Bounds on the charge gap of a C₁₀H₁₀ hydrocarbon with one heptagon in the Pariser–Parr–Pople model

The molecule is C₁₀H₁₀, with the SMILES C=CC=C1C=CC=CC=C1. Its 10 carbons, numbered in that order, have one π orbital each, and the 10 bonds are 1–2–…–10 and 4–10. The Hamiltonian is H = −Σ tᵢⱼhᵢⱼ + U Σ nᵢ↑nᵢ↓ + Σ Vᵢⱼ(nᵢ − 1)(nⱼ − 1), where hᵢⱼ = Σσ (c†ᵢσ cⱼσ + h.c.) hops along a bond. The hopping tᵢⱼ is 2.2 eV on 2–3, 4–5, 4–10, 6–7 and 8–9, and 2.6 eV on the other bonds, with U = 11.13 eV. The geometry is idealized as flat, with bonds of 1.4 Å, regular rings, radial bonds from the rings and 120° angles in the chains; 1–2–3–4 and 2–3–4–10 are trans. The last sum has each pair of atoms once. At r Å apart, Vᵢⱼ is the Mataga–Nishimoto form U/(1 + Ur/14.4) rounded to 0.01 eV, which at the shortest distances gives 5.35 eV at 1.40 Å, 3.93 eV at 2.37 Å and 3.87 eV at 2.425 Å.

E(N) is the lowest energy of this finite lattice model with N π electrons and any spin. We bound Δ = E(11) + E(9) − 2E(10), the model's ionization energy less its electron affinity.

Bounds are rounded outwards (lower ones down, upper ones up). Differences and percentages come from the printed numbers.

The Hückel levels are −5.0848, −3.8910, −3.0623, −2.7514, −0.5957, 1.3225, 1.5339, 3.3082, 4.3397 and 4.8809 eV, so 10 free electrons close a shell below a gap of 1.9182 eV. Atom by atom, the frontier orbitals are (0.48, 0.11, −0.53, −0.21, 0.29, 0.25, −0.27, −0.27, 0.25, 0.29) at −0.5957 eV and (0, 0, 0, 0, 0.50, −0.25, −0.44, 0.44, 0.25, −0.50) at 1.3225 eV. The interaction alone is least for occupations such as 1111111110, 1111111111 and 2111111111, with 9, 10 and 11 electrons.

energy | N = 9 | N = 10 | N = 11 | second difference
free electrons | −30.1747 | −30.7704 | −29.4479 | 1.9182
least interaction energy | 0 | 0 | 11.13 | 11.13
best determinant found (upper bounds) | −18.996 | −15.938 | −7.145 | 5.735
Lanczos vector (upper bounds) | −21.107 | −18.675 | −9.259 | 6.984

The Lanczos vectors have spins 1/2, 0 and 1/2. To prove Δ > 0, lower bounds on E(9) and E(11) must add up to more than 2×(−18.675) = −37.350 eV. For each N we minimize ⟨H⟩ over moments for which ⟨A†B⟩ is a positive semidefinite matrix and ⟨A†(Σnᵢ − N)⟩ = 0, and verify the dual solution in interval arithmetic. For N = 9 and 11 every multiplet has a member with total Sᶻ = ½, so that is fixed too. Rung 0 draws A and B from 1, cᵢσ, nᵢ, nᵢ↑nᵢ↓, cᵢ↑cᵢ↓ and the spins Sᵢ, and each later rung adds a family, all together with adjoints, spin-rotated images and i ↔ j.

rung | added | most moments | seconds | E(9) ≥ | E(10) ≥ | E(11) ≥ | Δ ≥ | Δ ≤
0 | – | 615 | 1.1 | −31.349 | −30.616 | −19.402 | −13.401 | 30.866
1 | nᵢ↓cᵢ↑ on the 10 atoms | 885 | 1.7 | −24.381 | −21.572 | −13.037 | −0.068 | 12.778
2 | c†ᵢσ cⱼσ′ and cᵢσ cⱼσ′ on the 10 bonds | 2385 | 23 | −22.689 | −20.206 | −11.440 | 3.221 | 10.046
3 | Sᶻᵢcⱼ↑ + S⁻ᵢcⱼ↓ on the 10 bonds | 3297 | 56 | −22.206 | −19.493 | −10.756 | 4.388 | 8.620

Rung 2 is the first to prove Δ > 0. By the last, 10 electrons are favoured over both 9 and 11 for every chemical potential between −18.675 + 22.206 = 3.531 and −10.756 + 18.675 = 7.919 eV. From rung 2 on, the interaction provably widens the free gap of 1.9182 eV. The last brackets on the three energies are 1.099, 0.818 and 1.497 eV wide, which makes that on Δ 4.232 eV wide, or 61% of the trial states' |Δ|.

Rung 2 gives these bounds when it is told less about the sector.

rung 2 with | E(9) ≥ | E(10) ≥ | E(11) ≥ | Δ ≥ | Δ ≤
no condition on Sᶻ | −23.031 | −20.206 | −11.708 | 2.611 | 10.046
only ⟨Σnᵢ⟩ = N | −23.032 | −20.206 | −11.710 | 2.608 | 10.046

These are some of the last rung's uncertified moments, with the trial states' in brackets.

moment | N = 9 | N = 10 | N = 11
⟨n₁⟩ | 0.876 (0.894) | 1.008 (1.006) | 1.138 (1.096)
⟨n₂⟩ | 0.943 (0.976) | 1.004 (1.002) | 1.061 (0.998)
⟨n₃⟩ | 0.888 (0.894) | 1.022 (1.022) | 1.143 (1.143)
⟨n₄⟩ | 0.921 (0.891) | 1.010 (1.011) | 1.064 (0.993)
⟨n₅⟩ | 0.911 (0.908) | 0.986 (0.984) | 1.085 (1.154)
⟨n₆⟩ | 0.893 (0.878) | 1.000 (1.001) | 1.099 (1.070)
⟨n₇⟩ | 0.887 (0.889) | 0.992 (0.994) | 1.109 (1.160)
Σ⟨nᵢ↑nᵢ↓⟩ | 1.088 (1.229) | 1.451 (1.485) | 2.040 (2.209)